Two atoms in a one-dimensional trap with a point barrier

Atoms A and B of masses 6 and 1 move on a continuous line, each in a harmonic trap with ħ = ω = 1, at whose centre sits a fixed point barrier C. Pairs repel by gδ(x − x′), with g(AB) = 0.5, g(AC) = 10 and g(BC) = 3. E is the lowest level of odd parity.

Bounds are rounded outwards (lower ones down, upper ones up). Gaps come from the printed numbers.

In mass-scaled coordinates this is a plane oscillator, where a pair of reduced mass μ makes a δ line of strength γ = g√μ: 0.5√(6/7) = 0.46291 for AB, 10√6 = 24.495 for AC and 3√1 = 3.0000 for BC. Each ordering fills a wedge of angle φ, with cos²φ = (6/7) × 6/6² = 1/7 (67.792°) for BAC, cos²φ = (6/7) × 1/1² = 6/7 (22.208°) for ABC and φ = 90° for ACB. Free levels are 2, 2, 4, 4, 4, 4, 6, 6, …, and hard cores on all three pairs give 1 + 180°/90.000° in ACB, so 2 ≤ E ≤ 3.

In the free states with (1, 0) and (0, 1) quanta along and across AB, √π V = 0.46291 × [[1, 0], [0, 0]] + 24.495 × [[1/7, 0.3499], [0.3499, 6/7]] + 3.0000 × [[6/7, −0.3499], [−0.3499, 1/7]] ≈ [[6.534, 7.521], [7.521, 21.424]], with eigenvalues 3.396 and 24.562, so first order estimates 2 + 3.396/√π = 3.916, beyond even the hard-core value.

Weinstein weakens each line by letting it act on only n Hermite modes. With G their free resolvent, each negative eigenvalue of 1/γ + G(ε) is a level lifted above ε. Take ε = 2.77 and the mode x exp(−x²/2), which leaves 1.27 for the motion across. On one line G = Γ(−0.385)/2Γ(0.115) = −0.2300. Between lines whose directions differ by θ, √π G = Σⱼ C(2j, j) 4⁻ʲ cos²ʲ⁻¹θ (cos²θ − 2j sin²θ)/(2j + 2 − ε):
AB and AC, θ = 67.792°: √(1/7) × [−1/0.77 − (11/14)/1.23 − (69/392)/3.23 − (25/784)/5.23 − 0.00535/7.23 + …], so the whole series gives G = −0.4263
AB and BC, θ = 22.208°: √(6/7) × [−1/0.77 + (2/7)/1.23 + (9/98)/3.23 − (135/2744)/7.23 + …], so G = −0.5793
AC and BC, θ = 180° − 90.000°: G = 0 at a right angle.
On AB, AC and BC, 1/γ + G = [[2.1602 − 0.2300, −0.4263, −0.5793], [−0.4263, 0.0408 − 0.2300, 0], [−0.5793, 0, 0.3333 − 0.2300]], with eigenvalues −0.315, −0.010 and 2.17. Of two free levels under 2.77, none can stay, so E ≥ 2.77. At 2.82, [[1.986, −0.415, −0.533], [−0.415, −0.133, 0], [−0.533, 0, 0.160]] lifts one of two, too few.

Rayleigh–Ritz with polynomials in each wedge's polar coordinates gives upper bounds. Gaps are relative to the shift from 2, about 0.779.
n | trial functions | lower | upper | gap | time
1 | hard cores | 2.77 | 3.00 | 30% | 0.13 s
2 | 18 | 2.7789 | 2.7845 | 0.72% | 0.16 s
4 | 60 | 2.779062 | 2.779090 | 0.0036% | 0.23 s
8 | 126 | 2.7790812 | 2.7790849 | 0.00047% | 0.42 s
16 | 270 | 2.77908414 | 2.77908480 | 8.5×10⁻⁵% | 1.1 s
So 2.77908414 ≤ E ≤ 2.77908480. Eight modes give 2.688 without AB (whose trial ⟨V⟩ is 0.046), 2.026 without AC (whose trial ⟨V⟩ is 0.005) and 2.177 without BC (whose trial ⟨V⟩ is 0.187).

The same methods enclose the other low levels of this symmetry.
level | free | bounds (lower at n = 8) | all cores hard
second | 2 | [3.065802, 3.065822] | 1 + 180°/67.792° ≈ 3.655 in BAC
third | 4 | [4.633485, 4.633495] | 3 + 180°/90.000° ≈ 5.000 in ACB
fourth | 4 | [4.772356, 4.772364] | 1 + 360°/90.000° ≈ 5.000 in ACB
fifth | 4 | [5.033281, 5.033341] | 3 + 180°/67.792° ≈ 5.655 in BAC
sixth | 4 | [5.131563, 5.131575] | 1 + 360°/67.792° ≈ 6.310 in BAC

Scaling all couplings:
g(AB), g(AC), g(BC) | lower at n = 16 | upper
0.05, 1, 0.3 | 2.1717759 | 2.1717760
0.25, 5, 1.5 | 2.5784031 | 2.5784037
1, 20, 6 | 2.8967808 | 2.8967814
5, 100, 30 | 2.9794840 | 2.9794845